Critical couplings of the well e^(−r) + 12r e^(−2r), from Birman–Schwinger traces

In the continuum in three dimensions, H = −∇² − g v(r) (ħ = 1, mass ½), with v(r) = e^(−r) + 12r e^(−2r). Bound states with ℓ = 0 appear at couplings g₁ < g₂ < …. Bound the first two from the sums Tₙ = Σⱼ gⱼ⁻ⁿ, then repeat for v multiplied by e^(−r) and for v multiplied by r.

Bounds are rounded outwards (lower ones down, upper ones up). Percentages come from the printed numbers.

At zero energy the reduced radial function obeys f″ = −g v f. Starting from f(∞) = 1, it is regular when the Jost function D(g) = f(0) vanishes. In f = Σ(−g)ⁿfₙ, with f₀ = 1, each fₙ₊₁ is v fₙ integrated twice from infinity. With D = Σ(−g)ⁿdₙ:

v f₀ = e^(−r) + 12r e^(−2r)
f₁ = e^(−r) + (3 + 3r)e^(−2r)
d₁ = 1 + 3 = 4
v f₁ = e^(−2r) + (3 + 15r)e^(−3r) + (36r + 36r²)e^(−4r)
f₂ = e^(−2r)/4 + (13/9 + 5r/3)e^(−3r) + (63/32 + 9r/2 + 9r²/4)e^(−4r)
d₂ = 1/4 + 13/9 + 63/32 = 1055/288 ≈ 3.663194
v f₂ = e^(−3r)/4 + (13/9 + 14r/3)e^(−4r) + (63/32 + 131r/6 + 89r²/4)e^(−5r) + (189r/8 + 54r² + 27r³)e^(−6r)
f₃ = e^(−3r)/36 + (17/72 + 7r/24)e^(−4r) + (38501/60000 + 1189r/750 + 89r²/100)e^(−5r) + (53/96 + 65r/32 + 9r²/4 + 3r³/4)e^(−6r)
d₃ = 1/36 + 17/72 + 38501/60000 + 53/96 = 131189/90000 ≈ 1.457656
d₄ ≈ 0.3232173, d₅ ≈ 0.04564741

Decimals are shown rounded, and later steps use unrounded values. D is the determinant Π(1 − g/gⱼ) of a positive kernel, so T₁ = d₁, T₂ = d₁T₁ − 2d₂, and so on by Newton's identities:

T₂ = 16 − 1055/144 = 1249/144 ≈ 8.673611
T₃ = 1249/36 − 1055/72 + 131189/30000 = 732439/30000 ≈ 24.41463
T₄ ≈ 97.65853 − 31.77312 + 5.830622 − 1.292869 ≈ 70.42316
T₅ ≈ 203.8356

Positivity means Tₙ^(−1/n) < g₁ < Tₙ₋₁/Tₙ. By Bonferroni's inequalities, the first zero of D cut off at order n is a lower bound for odd n and an upper one for even n. A validated node count gives 0.34526687 < g₁ < 0.34526688, and brackets give each printed bound's relative error, from the middle of that interval.

n | Tₙ^(−1/n) | Tₙ₋₁/Tₙ | zero at order n
1 | 0.250 (28%) | none | 0.250 (28%)
2 | 0.3395 (1.7%) | 0.462 (34%) | 0.388 (12%)
3 | 0.34470 (0.16%) | 0.3553 (2.9%) | 0.3430 (0.66%)
4 | 0.345200 (0.019%) | 0.3467 (0.42%) | 0.34538 (0.033%)
5 | 0.3452581 (0.0025%) | 0.34549 (0.065%) | 0.3452630 (0.0011%)

Four traces also define a 2×2 Ritz problem, (T₁ − gT₂)(T₃ − gT₄) = (T₂ − gT₃)², or g² − 4.741375g + 1.520598 = 0. Its roots G₁ ≈ 0.3459502 and G₂ ≈ 4.3954 give g₁ ≤ 0.34596, 2.1 times closer than T₃/T₄, and g₂ ≤ 4.40. Taking G₂⁻⁴ ≈ 0.00268 out of T₄ raises that trace's bound from 0.3452002 to g₁ ≥ 0.3452035, which removes 4.9% of its error. Taking G₁⁻² ≈ 8.3555 out of T₂ gives g₂ ≥ 1.77, which is 15% below the node count's g₂ ≈ 2.0852.

For v multiplied by e^(−r):
v f₀ = e^(−2r) + 12r e^(−3r)
f₁ = e^(−2r)/4 + (8/9 + 4r/3)e^(−3r)
d₁ = 1/4 + 8/9 = 41/36 ≈ 1.138889
v f₁ = e^(−4r)/4 + (8/9 + 13r/3)e^(−5r) + (32r/3 + 16r²)e^(−6r)
f₂ = e^(−4r)/64 + (118/1125 + 13r/75)e^(−5r) + (14/81 + 16r/27 + 4r²/9)e^(−6r)
d₂ = 1/64 + 118/1125 + 14/81 = 190093/648000 ≈ 0.2933534
v f₂ = e^(−6r)/64 + (118/1125 + 433r/1200)e^(−7r) + (14/81 + 6248r/3375 + 568r²/225)e^(−8r) + (56r/27 + 64r²/9 + 16r³/3)e^(−9r)
f₃ = e^(−6r)/2304 + (13103/3087000 + 433r/58800)e^(−7r) + (35329/2592000 + 2627r/54000 + 71r²/1800)e^(−8r) + (848/59049 + 520r/6561 + 32r²/243 + 16r³/243)e^(−9r)
d₃ = 1/2304 + 13103/3087000 + 35329/2592000 + 848/59049 ≈ 0.03266957
d₄ ≈ 0.002021752
T₂ = 1681/1296 − 190093/324000 = 25573/36000 ≈ 0.7103611
T₃ = 1048493/1296000 − 7793813/23328000 + 10586931197/108020304000 ≈ 0.5729342
T₄ ≈ 0.65250836 − 0.20838684 + 0.03720701 − 0.00808701 ≈ 0.4732415
Then g² − 16.66656g + 18.67647 = 0, so 1.20568 ≤ g₁ ≤ 1.2082 and, from T₂, 6.28 ≤ g₂ ≤ 15.46.

For v multiplied by r:
v f₀ = r e^(−r) + 12r²e^(−2r)
f₁ = (2 + r)e^(−r) + (9/2 + 6r + 3r²)e^(−2r)
d₁ = 2 + 9/2 = 13/2 = 6.5
v f₁ = (2r + r²)e^(−2r) + (9r/2 + 30r² + 15r³)e^(−3r) + (54r² + 72r³ + 36r⁴)e^(−4r)
f₂ = (7/8 + r + r²/4)e^(−2r) + (109/27 + 149r/18 + 20r²/3 + 5r³/3)e^(−3r) + (513/128 + 189r/16 + 243r²/16 + 9r³ + 9r⁴/4)e^(−4r)
d₂ = 7/8 + 109/27 + 513/128 = 30827/3456 ≈ 8.919850
d₃ ≈ 5.202451, d₄ ≈ 1.672715
T₂ = 169/4 − 30827/1728 = 42181/1728 ≈ 24.41030
T₃ = 548353/3456 − 400751/6912 + 842797027/54000000 ≈ 116.2953
T₄ ≈ 755.9194 − 217.7362 + 33.8159 − 6.6909 ≈ 565.3082
Then g² − 3.041675g + 0.5825533 = 0, so 0.205083 ≤ g₁ ≤ 0.20540 and, from T₂, 1.19 ≤ g₂ ≤ 2.84.

In these two cases node counts give g₁ ≈ 1.20589 and 0.205108, and g₂ ≈ 7.3782 and 1.3843, so g₂/g₁ goes from 6.04 to 6.12 and 6.75. Bargmann's 1/T₁ now falls short of g₁ by 27% and 25%, and T₂^(−1/2) by 1.6% and 1.3%.